The scattering length of the potential e^(−r) + r e^(−3r) in the s wave, bounded by its Born series

In the continuum in three dimensions, H = −∇² + g v(r) (ħ = 1, mass ½), with v(r) = e^(−r) + r e^(−3r). At zero energy and ℓ = 0 the radial function R approaches 1 − a/r. How tightly do N Born terms confine a at g = −0.81 and g = 30, and what changes with v multiplied by e^(−r)?

Bounds are rounded outwards (lower ones down, upper ones up), as is the limit on the eigenvalues x, but coefficients in formulas go to the nearest. Percentages, except shares of μ, come from the printed numbers.

Expand r R = Σ(−g)ⁿfₙ from the free solution f₀ = r. Later orders are bounded and solve −fₙ₊₁″ = v fₙ with fₙ₊₁(0) = 0. Then a = m₀g − m₁g² + m₂g³ − …, with mₙ = fₙ₊₁(∞).

v f₀ = r e^(−r) + r²e^(−3r)
f₁ = 56/27 − (2 + r)e^(−r) − (2/27 + 4r/27 + r²/9)e^(−3r)
m₀ = 56/27 ≈ 2.074074
v f₁ = 56e^(−r)/27 − (2 + r)e^(−2r) + 56r e^(−3r)/27 − (2/27 + 58r/27 + 10r²/9)e^(−4r) − (2r/27 + 4r²/27 + r³/9)e^(−6r)
f₂ = 64301/46656 − 56e^(−r)/27 + (3/4 + r/4)e^(−2r) − (112/729 + 56r/243)e^(−3r) + (169/1728 + 11r/54 + 5r²/72)e^(−4r) + (5/2916 + 37r/5832 + 7r²/972 + r³/324)e^(−6r)
m₁ = 64301/46656 ≈ 1.378194
m₂ ≈ 1.003032, m₃ ≈ 0.7396881, m₄ ≈ 0.5467493, m₅ ≈ 0.4043109, m₆ ≈ 0.2990050

These are moments of a positive measure μ on the eigenvalues x of the Birman–Schwinger kernel K = √v (−∇²)⁻¹ √v, and a = ∫ g dμ/(1 + gx). Here Tr K = 29/27 ≈ 1.0741 and Tr K² = 371/648 ≈ 0.57253, which exceeds each x², so 0 < x < 1/1.32. For g > −1.32, Jensen's inequality for dμ shows that (56g/27)/(1 + 64301g/96768) is below a for repulsion and above it for attraction. For x dμ it gives a ≤ 56g/27 − (64301g²/46656)/(1 + 0.727788g). For (1 − 1.32x)dμ, whose mean is (m₁ − 1.32m₂)/(m₀ − 1.32m₁) ≈ 0.212632, it gives a ≥ 0.354302g/(1 + 0.212632g) + 1.71977g/(1 + 25g/33). With m₀m₂ − m₁² ≈ 0.18095, m₀m₃ − m₁m₂ ≈ 0.15180 and m₁m₃ − m₂² ≈ 0.013360, the two-point Gauss rule sharpens the first formula to (56g/27 + 0.361749g²)/(1 + 0.838901g + 0.0738333g²). Decimals are shown rounded, while these formulas, the Born sums and the bounds use unrounded ones. The tables use such rules for N moments, fixing nodes at the ends of the range as needed (Radau, Lobatto), and gaps are relative to a as found by direct integration.

At g = −0.81 the sector has no bound state, since 0.81 < 1.32:
N | Born sum | lower | upper | gap
1 | −1.680 | −4.35 | −1.68 | 68%
2 | −2.584 | −4.03 | −3.63 | 10%
3 | −3.117 | −3.953 | −3.882 | 1.8%
4 | −3.436 | −3.927 | −3.91035 | 0.43%
5 | −3.626 | −3.9122 | −3.911096 | 0.028%
6 | −3.741 | −3.911163 | −3.91112279 | 0.0010%
Direct integration (uncertified) gives −3.91112318, so the four-term sum misses by 12% and the Gauss rule by 0.020%.

At g = 30 the series diverges, its radius being below m₀/m₁ ≈ 1.505:
N | Born sum | lower | upper | gap
1 | 62.22 | 2.62 | 62.3 | 1310%
2 | −1178 | 2.97 | 9.95 | 153%
3 | 25900 | 3.61 | 7.90 | 94%
4 | −573200 | 4.18 | 6.98 | 61%
5 | 1.271×10⁷ | 4.22 | 4.85 | 14%
6 | −2.820×10⁸ | 4.510 | 4.82 | 6.8%
7 | 6.257×10⁹ | 4.513 | 4.576 | 1.4%
Direct integration (uncertified) gives 4.556, so the upper bound has 87% of the slack at N = 4.

With v multiplied by e^(−r):
v f₀ = r e^(−2r) + r²e^(−4r)
f₁ = 35/128 − (1/4 + r/4)e^(−2r) − (3/128 + r/16 + r²/16)e^(−4r)
m₀ = 35/128 = 0.2734375
v f₁ = 35e^(−2r)/128 − (1/4 − 3r/128)e^(−4r) − (3/128 + 5r/16 + 5r²/16)e^(−6r) − (3r/128 + r²/16 + r³/16)e^(−8r)
f₂ = 28457/589824 − 35e^(−2r)/512 + (61/4096 − 3r/2048)e^(−4r) + (23/4608 + 25r/1728 + 5r²/576)e^(−6r) + (15/65536 + 37r/32768 + 7r²/4096 + r³/1024)e^(−8r)
m₁ = 28457/589824 ≈ 0.04824660
m₂ ≈ 0.009294653, m₃ ≈ 0.001812676
Now Tr K = 9/32 = 0.28125 and Tr K² = 17651/442368 ≈ 0.039901, so 0 < x < 1/5. For g > −5, 0.0444399g/(1 + 0.0550647g) + 0.228998g/(1 + g/5) ≤ a ≤ 35g/128 − (28457g²/589824)/(1 + 0.192649g). At g = −0.81 that is −0.259023 ≤ a ≤ −0.258991, around the integrated −0.259005583, a gap of 0.012% instead of 1.8%. The Gauss rule (35g/128 + 0.0121505g²)/(1 + 0.220881g + 0.00498136g²) gives a ≤ −0.259005497. Numerically, the largest x is 1/5.115 instead of 1/1.352, and its share of μ 89% instead of 88%.